BN¹¹⁺ at a bond length of 0.5, 4dδ state: a lower bound for an excited state, by cutting at its nodes

An electron moves around two fixed nuclei on the z axis: A, of charge 7, at z = −0.25, and B, of charge 5, at z = 0.25. Its distances are a from A and b from B. In atomic units, without the constant Coulomb energy between A and B,
  H = −∇²/2 + V, with V = −7/a − 5/b.
Use the prolate spheroidal coordinates λ = 2(a + b) and μ = 2(a − b), and let p = λ² − μ², so that λ ≥ 1, −1 ≤ μ ≤ 1 and V = 8μ/p − 48λ/p. The eigenfunctions with angular momentum 2 about the axis can be taken to be (x + iy)² times a function of λ times a function of μ. E is the energy of the one with one node in λ and no nodes in μ, named here by its united-atom limit. Numerically, E ≈ −4.23074 (computed). The task is to prove E ≥ −4.236 without a basis set.

With the factor (x + iy)² taken out, 0.125p(H + 4.236) acts as the sum of
  L = −(λ² − 1)∂²/∂λ² − 6λ∂/∂λ + 0.5295λ² − 6λ and
  M = −(1 − μ²)∂²/∂μ² + 6μ∂/∂μ + μ − 0.5295μ².
Let F be L's eigenvalue with one node, and G be M's with no nodes. If −4.236 is replaced by a higher energy, F + G falls, because p > 0, and it vanishes at E. So the claim is that F + G ≥ 0. Numerically F ≈ 0.1173 and G ≈ −0.1007, so the two lower bounds can afford to lose 0.0166 between them.

To bound an eigenvalue with n nodes, cut the range at any n points. Vanishing there is n conditions, so by the min–max principle the eigenvalue is at least the lowest of the pieces' own lowest eigenvalues, for functions that vanish at the cuts. Nothing is lost if the cuts are at the true nodes. By Barta's inequality, a piece's lowest eigenvalue is at least the infimum of w = Lφ/φ, or Mφ/φ, for any smooth φ that is positive inside it. Take φ to be exp(−S) times a factor that vanishes at the cuts, with separate coefficients in S on each piece. The terms to try are drawn at random from a short list. They are judged by the total over the pieces, since moving the cuts can share out a gain. Optimized values are only computed. The losses come from the printed numbers, as does the final percentage, which is rounded up.

A hydrogen-like 4d orbital with this energy has its radial node at r ≈ 1.03. At that distance from the axis in the midplane, λ = √(1 + 16r²), so first cut at λ = 4.2. With only λ in S, some piece has no bound (computed), so include ln(λ) too.
On 1 ≤ λ ≤ 4.2, with φ = (4.2 − λ) exp(−αλ − β ln(λ)),
  w = −β(λ² − 1)/λ² + 6β + (6α − 6)λ + 0.5295λ² − 2β(λ² − 1)/(λ(4.2 − λ)) − 2α(λ² − 1)/(4.2 − λ) + 6λ/(4.2 − λ) − (β/λ + α)²(λ² − 1).
The best choice is α ≈ 0.7517 and β ≈ −0.0182, for which inf w ≈ 0.81.
On λ ≥ 4.2, with φ = (λ − 4.2) exp(−αλ − β ln(λ)),
  w = −β(λ² − 1)/λ² + 6β + (6α − 6)λ + 0.5295λ² + 2β(λ² − 1)/(λ(λ − 4.2)) + 2α(λ² − 1)/(λ − 4.2) − 6λ/(λ − 4.2) − (β/λ + α)²(λ² − 1).
The best choice is α ≈ 0.686 and β ≈ 0.300, for which inf w ≈ −1.30.

μ needs no cut.
On −1 ≤ μ ≤ 1, with φ = exp(−αμ),
  w = −α²(1 − μ²) + (1 − 6α)μ − 0.5295μ².
The best choice is α ≈ 0.167, for which inf w ≈ −0.53.

Round 1. The bounds lose 1.4 on F and 0.43 on G, so work on F. The lowest piece is λ ≥ 4.2. A piece's level rises as it shrinks, so adjust the cut numerically, towards equal bounds. Rounded, the new cut is at λ = 4.49, and inf w on the pieces is 0.1060 and 0.1054.

Round 2. The bounds lose 0.012 on F and 0.43 on G, so work on G. The best S is about 0.1667μ, for which w is −0.43, −0.15, −0.03, −0.11 and −0.35 at μ = −0.9, −0.5, 0, 0.4 and 0.8. Try another term in S:
  term | inf w
  1/(2 + μ) | −0.171
  ln(2 + μ) | −0.145
  1/(2 − μ) | −0.156
Keep ln(2 + μ), so that S = αμ + β ln(2 + μ).

Round 3. The bounds lose 0.012 on F and 0.044 on G, so work on G. The best S is about −0.0241μ + 0.38 ln(2 + μ), for which w is 0.327, −0.111, −0.123, −0.077 and −0.097 at μ = −0.9, −0.5, 0, 0.4 and 0.8. Try another term in S:
  term | inf w
  μ⁶ | −0.1279
  ln(1 + μ²) | −0.1331
  μ² | −0.1017
  μ⁴ | −0.1270
Keep μ², so that S = αμ + β ln(2 + μ) + γμ².

The bounds are now about 0.1054 and −0.1017, whose sum is safely positive. So it is enough to prove F ≥ 0.104 and G ≥ −0.104. On each piece, try subsets of the terms, and keep the fewest that leave room for rounding. Round their coefficients one at a time, optimizing the rest again. With these rounded coefficients, each piece's inequality is one for a polynomial on an interval, and is proved by Bernstein subdivision:
  1 ≤ λ ≤ 4.49: φ = (4.49 − λ) exp(−S) with S = 0.716λ − 0.073 ln(λ) gives w ≥ 0.104
  λ ≥ 4.49: φ = (λ − 4.49) exp(−S) with S = 0.7262λ − 0.104 ln(λ) gives w ≥ 0.104
  −1 ≤ μ ≤ 1: φ = exp(−S) with S = 0.18μ − 0.02 ln(2 + μ) − 0.039μ² gives w ≥ −0.104
Hence F + G ≥ 0, and E ≥ −4.236, which is within 0.13% of the computed E.